Ground-state bootstrap of an anharmonic well in a magnetic field

A spinless particle of unit mass and charge moves in ℝ², with ħ = 1, in a uniform field B = 2 across the plane. H = ½(p − A)² + V, with A = ½B(−y, x) and
  V = 0.25(x² + y²) + 0.5(x² + y²)² + 0.25x²y².
Bound the ground energy E₀ on both sides.

Bounds, including those on trial energies, are rounded outwards (lower ones down, upper ones up). Widths and growth factors come from the printed numbers, and keep two significant digits.

Expanded,
  H = 0.5p_x² + 0.5p_y² − xp_y + yp_x + 0.5x⁴ + 1.25x²y² + 0.5y⁴ + 0.75x² + 0.75y².
Means are averaged over the symmetries (x, y) → (−x, −y); y → −y with complex conjugation; (x, y) → (y, −x). The equations of motion are
  i[H, x] = p_x + y
  i[H, y] = p_y − x
  i[H, p_x] = p_y − 2x³ − 2.5xy² − 1.5x
  i[H, p_y] = −p_x − 2.5x²y − 2y³ − 1.5y
and stationarity gives
  O = xp_x: ⟨p_x²⟩ + ⟨xp_y⟩ + ⟨yp_x⟩ − 2⟨x⁴⟩ − 2.5⟨x²y²⟩ − 1.5⟨x²⟩ = 0
  O = yp_y: ⟨p_y²⟩ − ⟨xp_y⟩ − ⟨yp_x⟩ − 2.5⟨x²y²⟩ − 2⟨y⁴⟩ − 1.5⟨y²⟩ = 0
No operator lowers the ground energy, so ⟨O†[H, O]⟩ ≥ 0:
  O = x − iy: −⟨xp_y⟩ + ⟨yp_x⟩ + ⟨x²⟩ + ⟨y²⟩ + 1 ≥ 0
  O = p_x + ip_y: −⟨p_x²⟩ − ⟨p_y²⟩ + 2⟨x³p_y⟩ − 2.5⟨x²yp_x⟩ + 2.5⟨xy²p_y⟩ − 2⟨y³p_x⟩ + 1.5⟨xp_y⟩ − 1.5⟨yp_x⟩ + 4.25⟨x²⟩ + 4.25⟨y²⟩ + 1.5 ≥ 0
  O = p_x − ip_y: ⟨p_x²⟩ + ⟨p_y²⟩ − 2⟨x³p_y⟩ + 2.5⟨x²yp_x⟩ − 2.5⟨xy²p_y⟩ + 2⟨y³p_x⟩ − 1.5⟨xp_y⟩ + 1.5⟨yp_x⟩ + 4.25⟨x²⟩ + 4.25⟨y²⟩ + 1.5 ≥ 0
  O = p_x − ix: −⟨p_x²⟩ + ⟨xp_y⟩ − ⟨yp_x⟩ − 2⟨x⁴⟩ − 2.5⟨x²y²⟩ + 1.5⟨x²⟩ + 1.25⟨y²⟩ + 1.25 ≥ 0
  O = p_y − iy: −⟨p_y²⟩ + ⟨xp_y⟩ − ⟨yp_x⟩ − 2.5⟨x²y²⟩ − 2⟨y⁴⟩ + 1.25⟨x²⟩ + 1.5⟨y²⟩ + 1.25 ≥ 0
Products of x and p are Weyl-ordered.

The lowest Landau level and V ≥ 0 give E₀ ≥ 1. With mixed moments, H equals 1.45 + 0.27x²y² + Σ v†Gv, where the positive pivots of G's Gaussian elimination show that it is a sum of squares:
  v = (y², x², 1), G = [0.5, 0.49, −0.3; 0.49, 0.5, −0.3; −0.3, −0.3, 0.192], pivots ≈ 0.50, 0.020, 0.010
    v†Gv = 0.5x⁴ + 0.98x²y² + 0.5y⁴ − 0.6x² − 0.6y² + 0.192
  v = (p_y, ip_x, iy, x), G = [0.5, −0.304, −0.821, −0.5; −0.304, 0.5, 0.5, 0.821; −0.821, 0.5, 1.35, 0.823; −0.5, 0.821, 0.823, 1.35], pivots ≈ 0.50, 0.32, 0.0019, 0.0017
    v†Gv = 0.5p_x² + 0.5p_y² − xp_y + yp_x + 1.35x² + 1.35y² − 1.642
So E₀ ≥ 1.45.

By themselves, squares O†O with O above weight 2 add nothing, since their leading terms can't cancel. They count in the rows that impose both ⟨O†O⟩ ≥ 0 and ⟨O†[H, O]⟩ ≥ 0. The weights are 1 for x and y and 2 for each momentum. The table has the least and greatest ⟨H⟩ that the constraints allow, for all O up to a weight, from exactly checked semidefinite duals. The width between them is relative to E₀ − min V ≈ 1.63.

constraints | free moments | lower | upper | width | seconds
squares only | 5 | 1.46 | none | — | 0.02
both, weight 2 | 5 | 1.46 | 1.90 | 0.27 | 0.04
both, weight 3 | 10 | 1.62945 | 1.644 | 0.0089 | 0.07
both, weight 4 | 16 | 1.6302565 | 1.630304 | 2.9×10⁻⁵ | 0.2
both, weight 5 | 25 | 1.63025930 | 1.63025936 | 3.7×10⁻⁸ | 0.6

A trial state with 46 oscillator states a mode gives E₀ ≤ 1.63025931. With constraints left out at weight 3, each bound's distance from the opposite end of the best interval, [1.63025930, 1.63025931], grows by the factor in brackets:

restriction | lower | upper
momenta appear in no product | 1.6210 (×11) | 1.90 (×20)
no O above weight 2 mixes variables | 1.609 (×26) | 1.671 (×3.0)
⟨O†[H, O]⟩ ≥ 0 only to weight 2, stationarity kept | 1.46 (×210) | 1.90 (×20)
⟨O†O⟩ only to weight 2 | 1.46 (×210) | 1.90 (×20)

With ⟨H⟩ at most the trial state's energy, the constraints bound other means, beside uncertified values.

mean of | certified at weight 3 | an optimum with squares only
L = xp_y − yp_x | [−0.0003, 0.0014] | 0 within 10⁻⁴
x² + y² | [0.5268, 0.5292] | 0.61
(x² + y²)² | [0.5250, 0.5285] | 0.37

The trial states (x + iy)ᵐ exp(−(x² + y²)/4v) have energies
  m = 0: 0.25/v + 1.5v + 4.25v² ≤ 1.639 at v = 0.26
  m = 1: 0.5/v − 1 + 3v + 12.75v² ≤ 2.538 at v = 0.24
At B = 0, weight 3 and a trial state put the ground energy in [1.3488, 1.3504], so the diamagnetic shift is in [0.27985, 0.28146]. In other fields, at weight 3:

B | E₀ | ⟨xp_y − yp_x⟩
1 | [1.422, 1.444] | [−0.005, 0.010]
3 | [1.9388, 1.9472] | [−0.0011, 0.0081]
4 | [2.3171, 2.3215] | [−0.0005, 0.0061]